Closing an energy window from both sides: the valence electrons of AlF⁻ at 2.20 Å

AlF⁻, with its nuclei 2.20 Å apart along z. We keep 11 electrons in 8 localized ROHF/cc-pVDZ orbitals of the doublet, and freeze the other 12. Filled in the mean field: 1 = s(F), 2 = px(F), 3 = py(F), 4 = pz(F), 5 = s(Al). Half filled: 6 = px(Al). Empty: 7 = py(Al), 8 = pz(Al).

H = Σ h_pq E_pq + ½ Σ (pq|rs)(E_pq E_rs − δ_qr E_ps), where E_pq = a_p†a_q + b_p†b_q, and a and b annihilate up and down electrons. Our bounds are for this finite model, defined by these rounded integrals, with h_pq = h_qp, (pq|rs) = (qp|rs) = (rs|pq) and all others zero. Repulsion integrals under 6 were replaced by their mean field. All energies are in millihartree.
h11 = −7097, h22 = −6133, h33 = −6108, h44 = −6029, h55 = −2357, h66 = −2112, h77 = −2305, h88 = −2979, h14 = −14, h15 = −96, h18 = 521, h26 = 440, h37 = 527, h45 = 53, h48 = −805, h58 = −425
(11|11) = 883, (11|22) = 833, (11|33) = 829, (11|44) = 806, (11|55) = 197, (11|66) = 202, (11|77) = 223, (11|88) = 341, (22|22) = 847, (22|33) = 760, (22|44) = 740, (22|55) = 195, (22|66) = 202, (22|77) = 219, (22|88) = 328, (33|33) = 838, (33|44) = 737, (33|55) = 196, (33|66) = 199, (33|77) = 224, (33|88) = 328, (44|44) = 796, (44|55) = 207, (44|66) = 206, (44|77) = 229, (44|88) = 345, (55|55) = 344, (55|66) = 283, (55|77) = 307, (55|88) = 290, (66|66) = 268, (66|77) = 254, (66|88) = 251, (77|77) = 311, (77|88) = 276, (88|88) = 319
(12|12) = 167, (13|13) = 166, (14|14) = 161, (18|18) = 29, (23|23) = 41, (24|24) = 40, (26|26) = 11, (28|28) = 10, (34|34) = 40, (37|37) = 16, (38|38) = 10, (48|48) = 54, (56|56) = 59, (57|57) = 67, (58|58) = 48, (67|67) = 15, (68|68) = 15, (78|78) = 20
(11|14) = 10, (11|15) = 7, (11|18) = −90, (11|26) = −75, (11|37) = −89, (11|48) = 144, (11|58) = 57, (22|14) = 13, (22|15) = 7, (22|18) = −81, (22|26) = −76, (22|37) = −79, (22|48) = 127, (22|58) = 54, (33|14) = 13, (33|15) = 7, (33|18) = −81, (33|26) = −66, (33|37) = −90, (33|48) = 126, (33|58) = 54, (44|14) = 16, (44|15) = 8, (44|18) = −70, (44|26) = −62, (44|37) = −73, (44|48) = 132, (44|58) = 59, (55|14) = −23, (55|26) = 8, (55|37) = 10, (55|48) = −29, (55|58) = −15, (66|14) = −17, (66|26) = 6, (66|48) = −17, (77|14) = −21, (77|37) = 9, (77|48) = −20, (77|58) = 11, (88|14) = −43, (88|18) = −18, (88|26) = −7, (88|37) = −7, (88|45) = −10, (88|58) = 24
(12|16) = −21, (12|28) = −17, (12|56) = 8, (12|68) = 10, (13|17) = −25, (13|38) = −16, (13|47) = −6, (13|57) = 9, (13|78) = 13, (14|18) = 40, (14|26) = −7, (14|37) = −8, (14|45) = 7, (14|58) = −10, (18|26) = 10, (18|37) = 13, (18|48) = −27, (23|27) = −6, (24|28) = 9, (26|37) = 11, (26|48) = −19, (34|38) = 9, (35|57) = 6, (37|48) = −23, (38|57) = 6, (45|48) = 6, (45|58) = −11, (56|68) = 6, (57|78) = 13

We want a narrow window on the energy E of the lowest doublet. Is the lower bound or the trial state more at fault? The variational 2-RDM (two-electron reduced density matrix) lower bound, or bootstrap, is a semidefinite program. Its unknowns are the one- and two-body moments (expectation values), and it minimizes ⟨H⟩ under conditions that the true state meets. The moments that it finds, the minimizer, need not be those of any state. They can be taken real, and averaged over spin rotations and the changes of orbitals' signs that leave H unchanged. For an open shell, averaging over rotations makes the program smaller but the bound weaker. We start with the sum rules ⟨N⟩ = 11, ⟨E_pq N⟩ = 11⟨E_pq⟩ and ⟨S²⟩ = ¾, and with ⟨O†O⟩ ≥ 0 for every O that removes two electrons (the P condition), adds two (Q) or moves one (G). At each step we try further conditions, going on to larger ones, up to a limit, if none gains much. We shortlist them by their results, and from that list keep the cheapest that gains at least half as much as the best. We then try some larger trial states, and take the smallest that would gain more than that condition did. As if full CI were out of reach, we allow at most 856 coefficients.

For orbital 1, say, α1 = a1†a1, β1 = b1†b1, α1′ = 1 − α1, n1 = E11, m1 = 2 − n1, q1 = n1 − 1, S1 is its spin, and z1, s1 and d1 project on zero, single and double occupation. A configuration lists the number of electrons in each orbital. The upper bound comes from a cheap configuration-interaction (CI) trial state, here CI in the configurations 22222100, 22220120, 22220102, 22202102, 22112111, 12212102, 21212201, 12122111 and 02222102, at −30986.812. Its main configurations, with their weights rounded down, are 22222100 97.0%, 22220120 2.1%, 22220102 0.38%, 22202102 0.18%, 22112111 0.12%, 21212201 0.03%. We start from the minimizer's likeliest configuration, and add others, now and later, in order of their gains in perturbation theory. Numbers are computed in floating point unless they are called proved. Proved bounds are rounded outwards. Unproved energies and gains can be off by 1 in their last digit, as we round them so that they add up. Working uses the printed numbers, an expectation value given without working uses the unrounded moments, and a 0 may be a small number rounded.

Step 1. P, Q and G give −30993.447, which leaves a gap of 6.635. We show a few of the moments, rounded, in units of 10⁻⁴. We mostly pick ones that differ a lot from the trial state's, or that a test below depends on.
moment | meaning | trial state | minimizer
n7 | electrons in py(Al) | 440 | 963
s6 | px(Al) singly occupied | 9996 | 9703
z5 | s(Al) empty | 252 | 347
S5·S6 | spin correlation of s(Al) and px(Al) | 0 | 107
S5·S7 | spin correlation of s(Al) and py(Al) | 0 | 12
E84 | an electron from pz(F) to pz(Al) | 0 | −348
E85 | an electron from s(Al) to pz(Al) | 0 | 153
Against the trial state, the minimizer changes the terms of H that move no electrons by +13.31. Among the others, it saves most on moving an electron from s(Al) to pz(Al) (−3.02), then an electron from pz(F) to pz(Al) (−2.74), then a pair from s(Al) to py(Al) (−2.10).

Erdahl's T1 condition is ⟨O†O + OO†⟩ ≥ 0 for any sum O of products of three annihilators. The three-body terms cancel. T2 is like T1, but for products of a creator followed by two annihilators. The negative eigenvalues of the whole T1 matrix, over spin orbitals, add up to −1325 in those units, with most weight on products of the orbitals 567 (24%), 578 (14%), 458 (10%) and 558 (8%). Those of T2 add up to −5416, led by 5†56 (8%), 7†58 (5%), 8†58 (5%) and 5†58 (5%).

To find the numbered tests, we scan thousands of simple inequalities at the minimizer, and pick a few that it breaks, favouring short ones with a large estimated gain.

(1) While s(Al) holds one electron, the other orbitals have spin 0 or 1, to make ½ in all. Then S5·S = ½(S² + S5² − (S − S5)²) is ¾ or −¼. So S5·S ≤ ¾ s5.
⟨S5·S⟩ = ⟨¾ s5 + S1·S5 + S2·S5 + S3·S5 + S4·S5 + S5·S6 + S5·S7 + S5·S8⟩ = ¾(20) + (−2) + (−3) + (−6) + (−16) + 107 + 12 + 2 = 109
⟨¾ s5 − S5·S⟩ = ¾(20) − 109 = −94, which is impossible. The trial state gives 0.

(2) X = β5′ + β6 − α5′ takes integer values, so X(X − 1) ≥ 0.
⟨½X(X − 1)⟩ = ⟨α5′ − α5′β5′ − α5′β6 + β5′β6⟩ = 357 − 347 − 222 + 150 = −62, which is impossible. The trial state gives 0.

Braces limit O to some orbitals. Three sets in braces give the orbitals for each of O's three factors. Doublet or quartet limits O to that spin. We can ask that a few orbitals have a positive reduced density matrix, with only the electron numbers and spins that the other orbitals can complete. Its higher moments are new unknowns, shared with any other condition on those orbitals.
A condition's cost is its number of Lagrange multipliers: one for an equation or inequality, and r(r + 1)/2 for each spin block with r rows, which makes 6304 for P, Q and G. Its least eigenvalue is that of its matrix at the current minimizer, in the moments' units, with a row for each distinct product of operators. Its gain is the rise in the bound when we add it and solve again. A density matrix has a row for each allowed state. Higher moments are chosen to make the least eigenvalue as large as possible, even where kept conditions share them.
To search for good orbitals for a type of condition, we estimate the gains of many choices, solve with up to three of the most promising, and list the best. Other candidates may just take the orbitals of a numbered test. In all we solve with 9 conditions, and list 7.
condition | cost | least eigenvalue | gain
(1) alone | 1 | – | 0.211
(2) alone | 1 | – | 0.238
density matrix of {5,6} | 15 | −51 | 0.294
T2 on {5,8}†{6}{5,8} | 46 | −221 | 1.364
density matrix of {5,6,8} | 104 | −20 | 1.578
quartet T2 on {4,5,7,8} | 300 | −50 | 0.482
density matrices of {2,5,6}, {5,6,7} and {5,6,8} | 312 | −20 | 1.701
We keep T2 on {5,8}†{6}{5,8}, and the gap falls to 5.271.

We can also lower the upper bound. The trial state has 19 coefficients, one for each spin-adapted configuration, and we try some with more.
trial state | coefficients | fall in energy
the same CI with 22212101, 22221101, 22211120 and 22121111 added | 30 | 0.999
CI with a fixed number of electrons in each group of orbitals (2 in {1}, 2 in {2}, 3 in {3,6}, 2 in {4,8}, 2 in {5,7}) | 34 | −5.875
multireference CISD (up to two electrons moved from 22222100 or 22220120) | 336 | 2.268
CI with at most three singly occupied orbitals | 728 | 0.059
We move to multireference CISD (up to two electrons moved from 22222100 or 22220120), at −30989.080, and the gap falls to 3.003.

Step 2.
moment | meaning | trial state | minimizer
q6 | excess electrons in px(Al) | 10 | −179
s6 | px(Al) singly occupied | 9990 | 9798
z5 | s(Al) empty | 273 | 303
q6n8 | excess electrons in px(Al) times electrons in pz(Al) | 6 | 96
E85 | an electron from s(Al) to pz(Al) | 221 | 189

The negative eigenvalues of T1 add up to −1189, led by 578 (18%), 567 (14%), 458 (13%) and 558 (8%). Those of T2 add up to −4006, led by 7†58 (6%), 8†58 (5%), 7†48 (5%) and 5†57 (5%).

(3) An orbital that is empty or doubly occupied acts as a spin ½ (Anderson's pseudospin), which adding a pair flips. W = ¼[(n6 − 1)(n8 − 1) − (E68² + E86²)] is a product of the pseudospins of px(Al) and pz(Al). It is ¼ or −¾ if neither is singly occupied, and otherwise 0. So W ≤ ¼(1 − s6).
⟨¼(1 − s6) − W⟩ = ⟨¼ + ¼ q6 − ¼ s6 − ¼ q6n8 + ½ E86²⟩ = 2500 + ¼(−179) − ¼(9798) − ¼(96) + ½(−14) = −25.25, which is impossible. The trial state gives 3.3.

(4) The spin of s(Al) can't pair fully with pz(F) and px(Al) at once. They have spin j ≤ 1, and its product with a spin ½ is at least −(j + 1)/2. So S5·(S4 + S6) ≥ −s5.
⟨s5 + S4·S5 + S5·S6⟩ = 26 + (−21) + (−18) = −13, which is impossible. The trial state gives 10.1. Mixing in 13/23.1 ≈ 56% of the trial state would repair it, so alone it can close at most that much of the gap.

We solve with 11 conditions, and list 9.
condition | cost | least eigenvalue | gain
(3) alone | 1 | – | 0.017
(4) alone | 1 | – | 0.050
density matrix of {6,8} | 15 | −13 | 0.017
(4) for every choice of orbitals | 168 | – | 0.058
density matrices of {2,5,6}, {5,6,7} and {5,6,8} | 312 | −5.1 | 0.337
density matrices of {4,5,7}, {4,5,8}, {5,6,8} and {5,7,8} | 416 | −5.4 | 1.145
T2 on {3,5,8}†{5,7,8}{5,7,8} | 423 | −59 | 0.349
density matrix of {4,5,7,8} | 847 | −2.0 | 1.168
T1 on {5,8}{4,6,7,8}{1,4,5,6,7} | 1264 | −76 | 1.070
We keep the density matrices of {4,5,7}, {4,5,8}, {5,6,8} and {5,7,8}, and the gap falls to 1.858.

trial state | coefficients | fall in energy
the same CI with 22102112, 22012121 and 21202202 added | 341 | 0.361
the same CI with 22102112, 22012121, 21202202, 21112211, 22111112, 12112112, 11212202 and 21211202 added | 360 | 0.566
multireference CISD (up to two electrons moved from 22222100, 22220120 or 22220102) | 418 | 0.065
CISDT (up to three electrons moved from 22222100) | 608 | 0.436
The condition gained more, so the trial state stays.

Step 3.
moment | meaning | trial state | minimizer
d7 | py(Al) doubly occupied | 239 | 264
s6 | px(Al) singly occupied | 9990 | 9749
q6n7 | excess electrons in px(Al) times electrons in py(Al) | 3 | −128
S6·S7 | spin correlation of px(Al) and py(Al) | 1 | 134
E84 | an electron from pz(F) to pz(Al) | −323 | −327
Against the trial state, the minimizer changes the terms of H that move no electrons by +5.21. Among the others, it saves most on moving an electron from pz(F) to pz(Al) (−1.29), then an electron from s(Al) to pz(Al) (−0.78), then two electrons from py(F) and pz(F) to py(Al) and pz(Al) (−0.71).

The negative eigenvalues of T1 add up to −547, led by 567 (45%), 458 (9%), 367 (8%) and 377 (4%). Those of T2 add up to −2006, led by 7†67 (10%), 5†38 (5%), 5†37 (5%) and 8†67 (5%).

(5) The spin of px(Al) can couple to py(Al) only while that holds one electron, and S6·S7 is −¾ in a singlet and ¼ in a triplet. So S6·S7 ≤ ¼ s7.
⟨¼ s7 − S6·S7⟩ = ¼(186) − 134 = −87.5, which is impossible. The trial state gives 8.3.

(6) This tests the spins and occupations of s(Al), px(Al) and py(Al) with the T1 operators u = a5a6b7 and v = a5b6a7, writing (u,v) for ⟨u†v + vu†⟩.
(u,u) = ⟨α5α6β7 + α5′α6′β7′⟩ = ⟨α5′ − α5′α6 − α5′β7 + α6β7⟩ = 308 − 185 − 253 + 102 = −28, which is already impossible
(v,v) = ⟨α5β6α7 + α5′β6′α7′⟩ = ⟨α5′ − α5′β6 − α5′α7 + β6α7⟩ = 308 − 178 − 254 + 102 = −22, which is already impossible
(u,v) = ⟨−a6†b7†b6a7⟩ = 89
For O = u − v, (O,O) = −28 + (−22) − 2(89) = −228, which is impossible. The trial state gives 68. So alone it can close at most 228/296 ≈ 77% of the gap.

We solve with 17 conditions, and list 9. From a long list like this one we also drop some at random, but never the best of all.
condition | cost | least eigenvalue | gain
(5) alone | 1 | – | 0.077
(6) alone | 1 | – | 0.147
density matrix of {6,7,8} | 104 | −11 | 0.150
T1 on {3,5,6,7} | 220 | −119 | 0.165
T1 on {5}{1,3,7,8}{2,4,6,8} | 616 | −122 | 0.230
density matrix of {4,5,7,8} | 847 | −0.53 | 0.220
density matrix of {5,6,7,8} | 847 | −3.2 | 0.690
T1 on {2,3,5,6,7,8} | 2695 | −126 | 0.210
T2 on {3,5,7,8}†{5,7,8}{3,4,7,8} | 3906 | −22 | 0.175
We keep the density matrix of {5,6,7,8}, and the gap falls to 1.168.

trial state | coefficients | fall in energy
the same CI with 22102112, 22012121 and 21202202 added | 341 | 0.361
the same CI with 22102112, 22012121, 21202202, 21112211, 22111112, 12112112, 11212202 and 21211202 added | 360 | 0.566
multireference CISD (up to two electrons moved from 22222100, 22220120 or 22220102) | 418 | 0.065
CISDT (up to three electrons moved from 22222100) | 608 | 0.436
The condition gained more, so the trial state stays.

Step 4.
moment | meaning | trial state | minimizer
m4n8 | holes in pz(F) times electrons in pz(Al) | 134 | 174
m5n8 | holes in s(Al) times electrons in pz(Al) | 188 | 217
S4·S6 | spin correlation of pz(F) and px(Al) | 0 | −20
S6·S7 | spin correlation of px(Al) and py(Al) | 1 | 16
E84 | an electron from pz(F) to pz(Al) | −323 | −318

The negative eigenvalues of T1 add up to −88, led by 458 (20%), 377 (9%), 578 (9%) and 577 (8%). Those of T2 add up to −508, led by 5†56 (5%), 5†57 (4%), 4†46 (3%) and 7†48 (3%).

(7) X = α1′ + α3′ + α4′ + α5′ − α8 takes integer values, so X(X − 1) ≥ 0.
⟨½X(X − 1)⟩ = ⟨α8 + α1′α3′ + α1′α4′ + α1′α5′ − α1′α8 + α3′α4′ + α3′α5′ − α3′α8 + α4′α5′ − α4′α8 − α5′α8⟩ = 111 + 1 + 0 + 0 − 5 + 7 + 3 − 13 + 1 − 53 − 55 = −3, which is impossible. The trial state gives 1.8. So alone it can close at most 3/4.8 ≈ 62% of the gap.

We solve with 15 conditions, and list 9.
condition | cost | least eigenvalue | gain
(7) alone | 1 | – | 0.022
T1 on {5}{1,3,7,8}{2,4,6,8} | 616 | −1.5 | 0.005
T2 on {4,5,7,8}†{7,8}{4,5,7} | 1200 | −4.9 | 0.006
density matrices of {1,4,5,8} and {4,5,7,8} | 1694 | −0.25 | 0.165
T1 on {1,3,4,5,7,8} | 2695 | −10 | 0.064
quartet T2 on {1,3,4,5,7,8} | 4095 | −9.0 | 0.058
quartet T2 on {2,3,4,5,7,8}†{1,3,4,5,6,7,8}{2,3,4,5,6,7,8} | 14196 | −8.5 | 0.075
quartet T2 | 25200 | −9.0 | 0.123
T2 on {3,4,5,6,7,8}†{1,4,5,7,8}{3,5,6,7,8} | 36936 | −12 | 0.144
The last addition has cut the gain of T1 on {5}{1,3,7,8}{2,4,6,8} from 0.230 to 0.005. We keep the density matrices of {1,4,5,8} and {4,5,7,8}, and the gap falls to 1.003.

trial state | coefficients | fall in energy
the same CI with 22102112, 22012121 and 21202202 added | 341 | 0.361
the same CI with 22102112, 22012121, 21202202, 21112211, 22111112, 12112112, 11212202 and 21211202 added | 360 | 0.566
multireference CISD (up to two electrons moved from 22222100, 22220120 or 22220102) | 418 | 0.065
CISDT (up to three electrons moved from 22222100) | 608 | 0.436
We move to the same CI with 22102112, 22012121 and 21202202 added, at −30989.441, and the gap falls to 0.642.

We stop here, as the conditions' gains have become small next to their total so far.

T2′ extends T2 by letting each of its two squares add its own single annihilators, on any of the same orbitals, to O.
These four additions cost 3003. Leaving out each addition in turn would lose 0.000, 0.000, 0.599 and 0.165. So the density matrices of {4,5,7}, {4,5,8}, {5,6,8} and {5,7,8}, for one, could now be dropped. For comparison, with the last trial state, P, Q and G would leave 1.541 with all of T1 at a cost of 15792, or 0.370 with all of T2′ at a cost of 164856.

For the member of the multiplet with Sz = S, which S₊ annihilates, instead of the average over rotations, P, Q and G alone would cost 18200 and leave an energy gap of 1.901.

For the conditions that we kept, the Lagrange multipliers write H as a constant plus terms with nonnegative expectation values (a sum-of-squares certificate, too long to print). Rounding them and the trial state, checking in exact arithmetic and rounding the result outwards proves −30990.084 ≤ E ≤ −30989.440.
Evaluating the certificate in the trial state shows where the remaining gap is, rounded so as to add up: 0.005 in P, 0.243 in Q, 0.217 in G, 0.007 in the density matrices of {4,5,7}, {4,5,8}, {5,6,8} and {5,7,8}, 0.100 in the density matrix of {5,6,7,8} and 0.070 in the density matrices of {1,4,5,8} and {4,5,7,8}. The other condition has under 0.001. Full CI, which is affordable here, gives −30989.717, so 0.276 of the gap is the trial state's own error.